Power iteration with two-sided bounds for the Bose–Hubbard model on a square

The bonds ⟨ij⟩ are 1–2, 1–4, 2–3, 3–4. N bosons have H = −Σ t(bᵢ†bⱼ + bⱼ†bᵢ) + Σ U nᵢ(nᵢ − 1)/2. Enclose the lowest eigenvalue E₀ for
  (a) N = 3; t = 1; U = 2
  (b) N = 3; t = 2; U = 1
  (c) N = 3; t = 1; U = −2
  (d) N = 3; t = 1; U = 4

Bounds are rounded outwards (lower ones down, upper ones up). Percentages come from the rounded numbers as printed.

(a) Use the symmetric wavefunction ψ of the N positions, labelled by the sites' occupations. A hop from a site with n bosons then carries a factor n. No off-diagonal element is positive, so by Perron–Frobenius some ground state is nonnegative and has every symmetry. Up to the site permutations (1 2 3 4) and (1 3), the amplitudes (with their weights) are ψ₁ on 3000 (4), ψ₂ on 2100 (24), ψ₃ on 2010 (12), ψ₄ on 1110 (24). The weight w counts the configurations that share an amplitude, times N!/Π nᵢ!. H is symmetric for the squared norm Σ wψ², and ⟨H⟩ = Σ wψ(Hψ)/Σ wψ². On the amplitudes, H acts as
  (Hψ)₁ = 6ψ₁ − 6ψ₂
  (Hψ)₂ = −ψ₁ − ψ₃ − 2ψ₄
  (Hψ)₃ = −2ψ₂ + 2ψ₃ − 4ψ₄
  (Hψ)₄ = −2ψ₂ − 2ψ₃ − 2ψ₄

For any positive ψ, E₀ lies between the least and the greatest ratio Hψ/ψ (Collatz–Wielandt), taken entry by entry. A well-chosen constant minus H amplifies the ground state. Apply 4 − H repeatedly, removing common factors. Each row gives valid bounds, rounded outwards, with the first entry that sets each, and the best are kept:
ψ | Hψ | least ratio | greatest ratio
(1, 1, 1, 1) | (0, −4, −4, −6) | −6.0000 (ψ₄) | 0.0000 (ψ₁)
(2, 4, 4, 5) | (−12, −16, −20, −26) | −6.0000 (ψ₁) | −4.0000 (ψ₂)
(10, 16, 18, 23) | (−36, −74, −88, −114) | −4.9566 (ψ₄) | −3.6000 (ψ₁)
(38, 69, 80, 103) | (−186, −324, −390, −504) | −4.8948 (ψ₁) | −4.6956 (ψ₂)
(169, 300, 355, 458) | (−786, −1440, −1722, −2226) | −4.8603 (ψ₄) | −4.6508 (ψ₁)
The last ψ has ⟨H⟩ = −42703248/8820880 ≤ −4.8411.

Hence −4.8603 ≤ E₀ ≤ −4.8411, a gap of 0.40% of the trial energy's depth below the best unsymmetrized configuration (at 0). Numerically (uncertified) E₀ ≈ −4.8414, so the lower bound has 98% of the slack.

(b) Now
  (Hψ)₁ = 3ψ₁ − 12ψ₂
  (Hψ)₂ = −2ψ₁ − 3ψ₂ − 2ψ₃ − 4ψ₄
  (Hψ)₃ = −4ψ₂ + ψ₃ − 8ψ₄
  (Hψ)₄ = −4ψ₂ − 4ψ₃ − 4ψ₄

Apply 2 − H repeatedly:
ψ | Hψ | least ratio | greatest ratio
(1, 1, 1, 1) | (−9, −11, −11, −12) | −12.0000 (ψ₄) | −9.0000 (ψ₁)
(11, 13, 13, 14) | (−123, −143, −151, −160) | −11.6154 (ψ₃) | −11.0000 (ψ₂)
(145, 169, 177, 188) | (−1593, −1903, −2003, −2136) | −11.3618 (ψ₄) | −10.9862 (ψ₁)
The last ψ has ⟨H⟩ = (−923940 − 7718568 − 4254372 − 9637632)/(84100 + 685464 + 375948 + 848256) ≤ −11.3024.

Hence −11.3618 ≤ E₀ ≤ −11.3024, a gap of 0.53% of the trial energy's depth below the best unsymmetrized configuration (at 0). Numerically E₀ ≈ −11.3031, so the lower bound has 99% of the slack.

(c) Now
  (Hψ)₁ = −6ψ₁ − 6ψ₂
  (Hψ)₂ = −ψ₁ − 4ψ₂ − ψ₃ − 2ψ₄
  (Hψ)₃ = −2ψ₂ − 2ψ₃ − 4ψ₄
  (Hψ)₄ = −2ψ₂ − 2ψ₃ − 2ψ₄

Apply −2 − H repeatedly:
ψ | Hψ | least ratio | greatest ratio
(1, 1, 1, 1) | (−12, −8, −8, −6) | −12.0000 (ψ₁) | −6.0000 (ψ₄)
(5, 3, 3, 2) | (−48, −24, −20, −16) | −9.6000 (ψ₁) | −6.6666 (ψ₃)
(19, 9, 7, 6) | (−168, −74, −56, −44) | −8.8422 (ψ₁) | −7.3333 (ψ₄)
(65, 28, 21, 16) | (−558, −230, −162, −130) | −8.5847 (ψ₁) | −7.7142 (ψ₃)
(214, 87, 60, 49) | (−1806, −720, −490, −392) | −8.4393 (ψ₁) | −8.0000 (ψ₄)
The last ψ has ⟨H⟩ = −3863088/465664 ≤ −8.2958.

Hence −8.4393 ≤ E₀ ≤ −8.2958, a gap of 6.3% of the trial energy's depth below the best unsymmetrized configuration (at −6). Numerically E₀ ≈ −8.3024, so the lower bound has 95% of the slack.

(d) Now
  (Hψ)₁ = 12ψ₁ − 6ψ₂
  (Hψ)₂ = −ψ₁ + 2ψ₂ − ψ₃ − 2ψ₄
  (Hψ)₃ = −2ψ₂ + 4ψ₃ − 4ψ₄
  (Hψ)₄ = −2ψ₂ − 2ψ₃ − 2ψ₄

Apply 9 − H repeatedly:
ψ | Hψ | least ratio | greatest ratio
(1, 1, 1, 1) | (6, −2, −2, −6) | −6.0000 (ψ₄) | 6.0000 (ψ₁)
(3, 11, 11, 15) | (−30, −22, −38, −74) | −10.0000 (ψ₁) | −2.0000 (ψ₂)
(57, 121, 137, 209) | (−42, −370, −530, −934) | −4.4689 (ψ₄) | −0.7368 (ψ₁)
The last ψ has ⟨H⟩ = −6640320/1637952 ≤ −4.0540.

Hence −4.4689 ≤ E₀ ≤ −4.0540, a gap of 10% of the trial energy's depth below the best unsymmetrized configuration (at 0). Numerically E₀ ≈ −4.1161, so the lower bound has 85% of the slack.